Lower bounds from spin-reflection positivity for a C₁₂H₁₂ hydrocarbon with one square in the Pariser–Parr–Pople model

The molecule is C₁₂H₁₂, with the SMILES C=CC=C(C=C)C1=CC(C=C)=C1. Its 12 carbons, numbered in that order, have one π orbital each, and the 12 bonds are 1–2–3–4–5–6, 7–8–9–10–11, 4–7, 7–12 and 9–12. The Hamiltonian is H = −Σ tᵢⱼhᵢⱼ + U Σ nᵢ↑nᵢ↓ + Σ Vᵢⱼ(nᵢ − 1)(nⱼ − 1), where hᵢⱼ = Σσ (c†ᵢσ cⱼσ + h.c.) hops along a bond. The hopping tᵢⱼ is 2.6 eV on 1–2, 3–4, 5–6 and 10–11, 2.2 eV on 2–3, 4–5, 4–7 and 9–10, and 2.4 eV on the other bonds, with U = 8 eV. The geometry is idealized as flat, with bonds of 1.4 Å, regular rings, radial bonds from the rings and 120° angles in the chains; 1–2–3–4, 2–3–4–5, 7–4–5–6, 3–4–7–8 and 12–9–10–11 are trans. The last sum has each pair of atoms once. At r Å apart, Vᵢⱼ is the screened form U/(2√(1 + 0.6117r²)) rounded to 0.01 eV, which at the shortest distances gives 2.70 eV at 1.40 Å, 2.17 eV at 1.98 Å and 1.87 eV at 2.42 Å.

E(M) is the lowest energy of this finite lattice model with 12 π electrons and Sᶻ = M, that is, with total spin at least M. We certify these energies and the spin gap.

Bounds are rounded outwards (lower ones down, upper ones up), unless marked ≈. Differences and percentages come from the printed numbers, and errors marked < are rounded up.

Atoms 1, 3, 5, 7, 9 and 11 form one sublattice, against six in the other, and we start from half the difference, M = 0. Exchange particles and holes for the down spins, with a sign on one sublattice. A state becomes a 924×924 matrix W, indexed by the occupations a of six up electrons and b of six down holes. H acts as L(W) = TW + WT + D∘W, where T is the spinless hopping, ∘ multiplies entries, and D(a, b) = ½Σᵢⱼ Vᵢⱼ(aᵢ − bᵢ)(aⱼ − bⱼ) with Vᵢᵢ = 8 eV. Moving one electron from atom 1 to 2 costs D = 8 − 2.7 = 5.3 eV. The matrix V has no eigenvalue below 4.59 eV, so the cross term −a·Vb is minus a Gram matrix.

Replacing a Hermitian W by |W| can't raise that term and changes no other, so some lowest state has W₀ ⪰ 0 (Lieb). If W ≻ 0 and L(W) ⪰ eW, then E(0) tr(W₀W) = tr(W₀L(W)) ≥ e tr(W₀W). This matrix form of Barta's bound needs only 924×924 factorizations for 853,776 amplitudes. The Hückel levels are ±5.554, ±4.347, ±3.151, ±2.760, ±1.467 and 0 (twice) eV. W = 1 has L(W) = 2T, so the lowest six give e ≈ 2×(−17.279) = −34.558 eV. The best determinant found gives −20.07381 eV and a converged Lanczos vector −22.28211 eV. Errors below are measured from the latter, as shares of the correlation energy between the two, 2.20830 eV.

The matrix exp(−βT) is a projected spin-density-wave state, and multiplying its entries by exp(−gD), a Jastrow factor, keeps it positive (β and g are in 1/eV). With tr W² = 1 and δ = 10⁻⁷ added to the diagonal, the largest e and the Rayleigh quotient bracket E(0) (a dash is below −100):

β | g = 0 | g = 0.02 | g = 0.05 | g = 0.07 | g = 0.1
0.2 | [−24.8, −18.2] | [−25.1, −17.5] | [−25.9, −16.2] | [−26.5, −15.3] | [−27.3, −13.8]
0.4 | [–, −20.5] | [−60, −20.8] | [−23.6, −20.8] | [−23.7, −20.5] | [−24.6, −19.6]
0.5 | [–, −20.3] | [−90, −21.0] | [−29.0, −21.46] | [−23.17, −21.36] | [−24.1, −20.7]
1 | [–, −19.4] | [–, −20.5] | [−57, −21.65] | [−39, −21.97] | [−31.0, −21.89]
2 | [–, −19.0] | [–, −20.2] | [−87, −21.45] | [−68, −21.85] | [−52, −21.88]
5 | [–, −19.0] | [–, −20.1] | [–, −21.39] | [–, −21.80] | [−84, −21.84]

The best lower bound here, at β = 0.5 and g = 0.07, errs by 40%, and the best upper bound, at β = 1 and g = 0.07, by 14%. The latter state's own lower bound is worse than that of W = 1. Lanczos vectors grown from W = 1 needn't be positive, so δ is tuned for their lower bounds.

steps | least eigenvalue of W | δ | E(0) ≥ | error | E(0) ≤ | error
4 | −0.03 | 0.1 | −27.89 | 254% | −17.937 | 197%
8 | −0.01 | 0.1 | −24.75 | 112% | −21.680 | 27%
12 | −0.009 | 0.1 | −27.43 | 233% | −22.220 | 2.8%
16 | −8×10⁻⁴ | 0.01 | −26.43 | 188% | −22.2769 | 0.24%
24 | −5×10⁻⁵ | 3×10⁻⁴ | −23.29 | 46% | −22.28207 | 0.0018%
32 | −6×10⁻⁶ | 3×10⁻⁵ | −22.343 | 2.8% | −22.28211 | <0.0005%

After 91 Lanczos steps, W's eigenvalues begin 0.620, 0.616, 0.168, 0.168 and 0.145, and 12 of the 924 are below 10⁻⁷. With δ = 10⁻⁹ it proves −22.28213 ≤ E(0) ≤ −22.28211 eV, in 14 s. Other sectors go the same way.

M | size of W | free electrons | E(M) ≥ | E(M) ≤ | E(M) − E(M − 1)
0 | 924 | −34.558 | −22.2822 | −22.2821 | –
1 | 792 | −34.558 | −21.9457 | −21.9455 | [0.3364, 0.3367]
2 | 495 | −31.624 | −19.8813 | −19.8812 | [2.0642, 2.0645]
3 | 220 | −26.104 | −16.3535 | −16.3534 | [3.5277, 3.5279]
4 | 66 | −19.802 | −12.4481 | −12.4480 | [3.9053, 3.9055]
5 | 12 | −11.108 | −7.0103 | −7.0102 | [5.4377, 5.4379]
6 | 1 | 0.000 | 0.0000 | 0.0000 | [7.0102, 7.0103]

So the ground state is a singlet, and the lowest state of higher spin is 0.3364 to 0.3367 eV above it, against 0.000 eV for free electrons.